Barta bounds for the 5fδ level of NaF¹⁹⁺ at R = 1.2

An electron in ℝ³ has H = −½Δ − 11/r_A − 9/r_B in atomic units, with A and B fixed 1.2 apart. With ξ = (r_A+r_B)/1.2 and η = (r_B−r_A)/1.2, 5fδ is ρ²e^(2iφ)f(ξ)g(η), in cylindrical ρ and φ, where f has one node and g has one node. We enclose its energy E without any integral.

Bounds are rounded outwards (lower ones down, upper ones up). Gaps come from the printed bounds.

For E = −(25/18)p², 2r_Ar_B(H−E) acts on fg as the sum of
X = −(ξ²−1)∂² − 6ξ∂ + p²(ξ²−1) − 24ξ and Y = −(1−η²)∂² + 6η∂ + p²(1−η²) − 2.4η.
X's second eigenvalue α and Y's second β grow with p and cancel at 5fδ, so α + β ≥ 0 at some p proves E ≥ −(25/18)p². Barta's inequality, applied between the nodes, keeps them within the ranges of Xf/f and Yg/g for trial functions with the right numbers of nodes. These ratios have poles unless Xf and Yg vanish at the nodes.

From below, take p = 2.31, t = (ξ−1)/(ξ+1) in [0,1), and f = (ξ+1)^(2.2) e^(−2.31ξ)h(t). Then Xf/f has the term (4.62×5.2 − 24)ξ ≥ 0.024, and the rest is −16.764 − 9.24t − [t(1−t)²h″ + (3 − 6.84t − 5.4t²)h′]/h. Put h = (t−0.353)exp(∫v dt) with v ≈ 0.2958, which makes Xf vanish at 0.353. That makes the rest
−9.1527 − 0.9302t + 1.1805t² − 0.0875t³,
whose turning and end values are −9.1527 at t = 0, −9.3417 at 0.41 and −8.9899 at 1. Adding the ξ term's 0.024, α ≥ −9.318.
Put g = (η−0.13)exp(∫v dη) with v = ℓ + (η−0.13)(0.6), where ℓ ≈ 0.3967 has the least degree that makes Yg vanish at 0.13. Then Yg/g = 5.3361 − 2.4η − 5.3361η² − (1−η²)(0.7016 + 0.3824η + 0.36η²) + 6η(0.3187 + 0.6η) − (−4.9031 − 0.7934η − 1.2η²), the last bracket coming from differentiating the factor (η−0.13). That is
9.5377 − 0.0768η − 0.1945η² + 0.3824η³ + 0.36η⁴,
whose turning and end values are 9.3975 at η = −1, 9.5437 at −0.15, 9.5087 at 0.36 and 10.0088 at 1. So β ≥ 9.397, α + β ≥ 0.079, and E ≥ −(25/18)(2.31)² ≥ −7.412. Here and below, coefficients are shown rounded, but each step and value uses the exact ones.

From above, take p = 2.28, and f = (ξ+1)^(2.26) e^(−2.28ξ)h(t). Then Xf/f has the term (4.56×5.26 − 24)ξ ≤ −0.0144, and the rest is −17.0856 − 9.6276t − [t(1−t)²h″ + (3 − 6.6t − 5.52t²)h′]/h. Put h = (t−0.36)exp(∫v dt) with v ≈ 0.3099, which makes Xf vanish at 0.36. That makes the rest
−9.6820 − 1.1419t + 1.2829t² − 0.0960t³,
whose turning and end values are −9.6820 at t = 0, −9.9452 at 0.47 and −9.6370 at 1. Adding the ξ term's −0.0144, α ≤ −9.651.
Put g = (η−0.12)exp(∫v dη) with v = ℓ + (η−0.12)(0.57), where ℓ ≈ 0.3653 has the least degree that makes Yg vanish at 0.12. Then Yg/g = 5.1984 − 2.4η − 5.1984η² − (1−η²)(0.6581 + 0.3384η + 0.3249η²) + 6η(0.2969 + 0.57η) − (−4.9477 − 0.7305η − 1.14η²)
= 9.4879 − 0.2267η − 0.3052η² + 0.3384η³ + 0.3249η⁴,
whose turning and end values are 9.3960 at η = −1, 9.5221 at −0.29, 9.3565 at 0.57 and 9.6193 at 1. So β ≤ 9.620, α + β ≤ −0.031, and E ≤ −(25/18)(2.28)² ≤ −7.22.

At p = 2.31, α's floor −9.318 becomes −12.50 with the node 0.353 at 0.343 and −10.46 with the node 0.353 at 0.363. At p = 2.31, β's floor 9.397 becomes 8.84 with the node 0.13 at 0.08, 8.38 with the node 0.13 at 0.18 and 5.32 without the coefficient 0.6. Without (ξ+1)^(2.2), Xf/f would fall like −10.14ξ and give no bound.

Tuning p, the nodes and the polynomials in the two exponents, of the listed degrees in t and η, gives these bounds on E. It starts from a fit to the finite-difference results below. The slack is how far the floors lie under α and β at the true p.
degrees | lower | upper | gap/(−E) | slack under α, β | time
1, 1 | −8.42 | −6.87 | 21% | 0.04, 3 | 0.1 s
1, 2 | −7.37 | −7.26 | 1.5% | 0.04, 0.06 | 90 ms
2, 3 | −7.342 | −7.321 | 0.29% | 0.006, 0.01 | 80 ms
2, 4 | −7.3391 | −7.3355 | 0.049% | 0.006, 0.003 | 80 ms
3, 5 | −7.33700 | −7.33657 | 0.0059% | 6×10⁻⁵, 0.0006 | 90 ms
4, 7 | −7.3368246 | −7.3368148 | 0.00013% | 1×10⁻⁵, 7×10⁻⁶ | 0.1 s

Finite differences, uncertified, give E ≈ −7.33682 and α = −β ≈ −9.503, with f vanishing at t ≈ 0.356 and g vanishing at η ≈ 0.125.